Necessary and sufficient conditions for the tail 1/r⁴ with interior 3 to bind

In the continuum in three dimensions, H = −∇² − g v(r) (ħ = 1, mass ½), with v(r) = 3 for r < 1 and v(r) = 1/r⁴ beyond. For angular momenta ℓ = 0, 1, 2, 3, 6, 7 and 15, bound the coupling at which the first bound state appears.

Bounds and their coefficients are rounded outwards (lower bounds down, sufficient couplings up). The table of lower bounds and the errors come from the printed numbers.

With t = ln r and λ = ℓ + ½, a sector binds exactly when some w(t), which stands for √r times the radial function, has ∫(w′² + λ²w²) dt < g∫q w² dt, where q = r²v. Hölder's inequality and the sharp Sobolev inequality on the line then require g^p I(p) ≥ C(2λ)^(2p−1), with I(p) = ∫q^p dt and C = p^p Γ(p)²/((p − 1)^(p−1) Γ(2p)) (Glaser–Martin–Grosse–Thirring). p = 1 is Bargmann's condition.

I(1) = ∫₀¹ 3r dr + ∫₁^∞ dr/r³ = 3/2 + 1/2 = 2, so g ≥ λ
I(5/4) ≈ 1.97929, so g ≥ 1.4933λ^(6/5)
I(3/2) ≈ 2.06538, so g ≥ 1.5746λ^(4/3)
I(2) = ∫₀¹ 9r³ dr + ∫₁^∞ dr/r⁵ = 9/4 + 1/4 = 5/2 = 2.5, so g ≥ 1.4605λ^(3/2)
I(3) = ∫₀¹ 27r⁵ dr + ∫₁^∞ dr/r⁷ = 9/2 + 1/6 = 14/3 ≈ 4.66667, so g ≥ 1.1555λ^(5/3)
I(4) = ∫₀¹ 81r⁷ dr + ∫₁^∞ dr/r⁹ = 81/8 + 1/8 = 41/4 = 10.25, so g ≥ 0.95897λ^(7/4)
I(6) = ∫₀¹ 729r¹¹ dr + ∫₁^∞ dr/r¹³ = 243/4 + 1/12 = 365/6 ≈ 60.8333, so g ≥ 0.75233λ^(11/6)
p → ∞ is Hardy's bound. q peaks at r = 1, and q ≤ 3 gives g ≥ λ²/3.

The resulting lower bounds on g are:
ℓ | p = 1 | 5/4 | 3/2 | 2 | 3 | 4 | 6 | ∞
0 | 0.500 | 0.649 | 0.624 | 0.516 | 0.363 | 0.285 | 0.211 | 0.0833
1 | 1.50 | 2.42 | 2.70 | 2.68 | 2.27 | 1.94 | 1.58 | 0.750
2 | 2.50 | 4.48 | 5.34 | 5.77 | 5.32 | 4.76 | 4.03 | 2.08
3 | 3.50 | 6.71 | 8.36 | 9.56 | 9.32 | 8.58 | 7.47 | 4.08
6 | 6.50 | 14.1 | 19.1 | 24.2 | 26.1 | 25.3 | 23.2 | 14.0
7 | 7.50 | 16.7 | 23.1 | 29.9 | 33.2 | 32.5 | 30.2 | 18.7
15 | 15.5 | 40.0 | 60.8 | 89.1 | 111 | 116.1 | 114.4 | 80.0

As v never rises, the s wave also needs √g ∫√v dr ≥ π/2 (Calogero–Cohn), and ∫√v dr ≈ 2.73205 gives g ≥ 0.330. Martin's s-wave condition is g² ∫v dr ∫r²v dr ≥ 1. Here ∫v dr = 3 + 1/3 = 10/3 ≈ 3.33333 and ∫r²v dr = 1 + 1 = 2, so g ≥ 0.387.

Any trial w gives a sufficient coupling, the left side's integral over the right's. Calogero's has a kink at r = R, and the Sobolev optimizers are smooth.
ℓ = 0: √min(r/R, R/r) with R = 0.83 gives 1/1.38887, or 0.721. √sech(ln(r/0.79)) gives (3π/8)/1.75068, or 0.673.
ℓ = 1: min(r/R, R/r)^(3/2) with R = 0.86 gives 3/0.88160, or 3.41. √sech(3 ln(r/0.82)) gives (9π/8)/1.23572, or 2.861.
ℓ = 2: min(r/R, R/r)^(5/2) with R = 0.87 gives 5/0.65407, or 7.65. sech(5 ln(r/0.83)/2) gives (20/3)/1.10388, or 6.040.
ℓ = 3: min(r/R, R/r)^(7/2) with R = 0.88 gives 7/0.52298, or 13.4. sech(7 ln(r/0.84)/2) gives (28/3)/0.914715, or 10.204.
ℓ = 6: min(r/R, R/r)^(13/2) with R = 0.91 gives 13/0.33100, or 39.3. sech²(13 ln(r/0.86)/4) gives (104/5)/0.749605, or 27.75.
ℓ = 7: min(r/R, R/r)^(15/2) with R = 0.91 gives 15/0.29545, or 50.8. sech²(15 ln(r/0.87)/4) gives 24/0.680307, or 35.28.
ℓ = 15: min(r/R, R/r)^(31/2) with R = 0.95 gives 31/0.16049, or 194. sech³(31 ln(r/0.9)/6) gives (1984/35)/0.457491, or 124.0.

A validated node count gives the true thresholds, and relative errors are measured from the middle of its interval. The table has them for the better upper bound and for the best finite p above. Its last columns share out the latter's loss, unless that is negligible, between the two inequalities, in the true state (uncertified).
ℓ | between | upper bound's error | p | its error | Hölder's share | Sobolev's
0 | 0.6611 and 0.6612 | 1.8% | 5/4 | 1.8% | 91% | 9%
1 | 2.8349 and 2.8350 | 0.92% | 3/2 | 4.8% | 85% | 15%
2 | 6.0099 and 6.0100 | 0.50% | 2 | 4.0% | 90% | 10%
3 | 10.1060 and 10.1061 | 0.97% | 2 | 5.4% | 85% | 15%
6 | 27.541 and 27.542 | 0.76% | 3 | 5.2% | 88% | 12%
7 | 34.995 and 34.996 | 0.81% | 3 | 5.1% | 87% | 13%
15 | 122.68 and 122.69 | 1.1% | 4 | 5.4% | 85% | 15%